Charge transfer with three strictly correlated electrons on 7 sites of a simple cubic lattice

A finite lattice model has three electrons, at most one per site. The sites are A (0,1,0), B (1,0,1), C (1,1,1), D (6,1,0), E (5,0,1), F (6,0,1), G (6,1,1). The Coulomb pair energy 100/r is rounded to w = 100, 71, 58, 25, 24, 20, 20, 19, 17, 16, 16 at squared distances r² = 1, 2, 3, 16, 17, 25, 26, 27, 36, 37, 38. For 0 ≤ x ≤ 0.7 the mean occupations are ρ = A 0.7 − x, B x, C 0.4, D 0.9 − x, E 0.1 + x, F 0.4, G 0.5. A plan is a mixture of configurations (lists of occupied sites) with these means, and V(x) is the least mean repulsion of any plan.

The pair energies are
   B   C  D  E   F   G
A 58  71 17 19  16  16
B    100 19 25  20  20
C        20 24  20  20
D           58  71 100
E              100  71
F                  100

Lower bounds. For a potential u on the sites, let c be the least of repulsion minus summed u over the 35 configurations. Averaging over a plan gives V(x) ≥ c + Σ u_i ρ_i(x), a line of slope u_B + u_E − u_A − u_D. Each u below is optimal at the stated x, and a configuration that attains c is in brackets.
1. At x = 0, u = (6, 0, 13, 39, 12, 22, 51) has c = 94 − 57 = 37 (ABG) and Σuρ = 80 − 33x, so V ≥ 117 − 33x.
2. At x = 0.7, u = (0, 47, 46, 16, 51, 59, 30) has c = 94 − 106 = −12 (ABF) and Σuρ = 76.5 + 82x, so V ≥ 64.5 + 82x.
3. Lines 1 and 2 cross at x ≈ 0.46, where u = (0, 9, 9, 16, 21, 29, 29) has c = 94 − 38 = 56 (ABF) and Σuρ = 46.2 + 14x, so V ≥ 102.2 + 14x.
4. Lines 1 and 3 cross at x ≈ 0.31, where u = (0, 8, 9, 45, 20, 29, 58) has c = 94 − 66 = 28 (ABG) and Σuρ = 86.7 − 17x, so V ≥ 114.7 − 17x.
5. Lines 2 and 3 cross at x ≈ 0.55, where u = (0, 10, 9, 16, 51, 59, 30) has c = 94 − 69 = 25 (ABF) and Σuρ = 61.7 + 45x, so V ≥ 86.7 + 45x.
6. Lines 1 and 4 cross at x ≈ 0.14, where u = (0, 6, 7, 45, 18, 28, 57) has c = 94 − 63 = 31 (ABG) and Σuρ = 84.8 − 21x, so V ≥ 115.8 − 21x.
7. Lines 3 and 4 cross at x ≈ 0.40, where u = (0, 8, 9, 16, 20, 29, 29) has c = 94 − 37 = 57 (ABF) and Σuρ = 46.1 + 12x, so V ≥ 103.1 + 12x.
8. Lines 4 and 6 cross at x ≈ 0.28, where u = (0, 7, 8, 45, 19, 28, 57) has c = 94 − 64 = 30 (ABG) and Σuρ = 85.3 − 19x, so V ≥ 115.3 − 19x.

Upper bounds. At both ends, and wherever the highest line changes, a plan attains it:
x = 0: 0.4 ADF + 0.3 CDG + 0.1 ACG + 0.1 ADE + 0.1 ADG costs 0.4·104 + 0.3·140 + 0.1·107 + 0.1·94 + 0.1·133 = 117.
Lines 1 and 6, x = 1.2/12 = 0.1: 0.3 ADF + 0.3 CDG + 0.1 ABG + 0.1 ADE + 0.1 AEG + 0.1 CDF costs 0.3·104 + 0.3·140 + 0.1·94 + 0.1·94 + 0.1·106 + 0.1·111 = 113.7.
Lines 6 and 8, x = 0.5/2 = 0.25: 0.25 AEG + 0.25 CDF + 0.15 BDF + 0.15 CDG + 0.1 ABG + 0.1 ADE costs 0.25·106 + 0.25·111 + 0.15·110 + 0.15·140 + 0.1·94 + 0.1·94 = 110.55.
Lines 8 and 4, x = 0.6/2 = 0.3: 0.3 AEG + 0.2 BDF + 0.2 CDF + 0.1 ABG + 0.1 CDE + 0.1 CDG costs 0.3·106 + 0.2·110 + 0.2·111 + 0.1·94 + 0.1·102 + 0.1·140 = 109.6.
Lines 4 and 7, x = 11.6/29 = 0.4: 0.3 BDF + 0.2 AEG + 0.2 CEG + 0.1 ABG + 0.1 CDE + 0.1 CDF costs 0.3·110 + 0.2·106 + 0.2·115 + 0.1·94 + 0.1·102 + 0.1·111 = 107.9.
Lines 7 and 3, x = 0.9/2 = 0.45: 0.35 BDF + 0.3 CEG + 0.15 AEG + 0.1 CDE + 0.05 ABF + 0.05 ABG costs 0.35·110 + 0.3·115 + 0.15·106 + 0.1·102 + 0.05·94 + 0.05·94 = 108.5.
Lines 3 and 5, x = 15.5/31 = 0.5: 0.4 CEG + 0.3 BDF + 0.1 ABF + 0.1 AEG + 0.1 BDE costs 0.4·115 + 0.3·110 + 0.1·94 + 0.1·106 + 0.1·102 = 109.2.
Lines 5 and 2, x = 22.2/37 = 0.6: 0.4 CEG + 0.2 BDF + 0.1 ABF + 0.1 BDE + 0.1 BEF + 0.1 BEG costs 0.4·115 + 0.2·110 + 0.1·94 + 0.1·102 + 0.1·145 + 0.1·116 = 113.7.
x = 0.7: 0.3 CEG + 0.2 BEF + 0.2 BEG + 0.1 BCF + 0.1 BDE + 0.1 BDF costs 0.3·115 + 0.2·145 + 0.2·116 + 0.1·140 + 0.1·102 + 0.1·110 = 121.9.
Mixing neighbouring plans attains it in between, so V is exact throughout. Its greatest sag below its end-to-end chord is 11.9, and relative to that the largest gap was 56% with 2 lines, 23% with 3, 14% with 4, 4.4% with 5, 0.79% with 6 and 0.42% with 7.

At a kink two potentials are optimal, so their difference stops a combination of counts n from fluctuating:
x | slope | in every optimal plan
0.1 | −33 → −21 | n(AC) = 1
0.25 | −21 → −19 | n(BCE) = 1
0.3 | −19 → −17 | n(AD) = 1
0.4 | −17 → 12 | n(DG) = 1
0.45 | 12 → 14 | n(BE) = 1
0.5 | 14 → 45 | 30n(EF) + n(BG) = 31
0.6 | 45 → 82 | n(BC) = 1
For any bias b between 45 and 82, V(x) − bx is least at x = 0.6.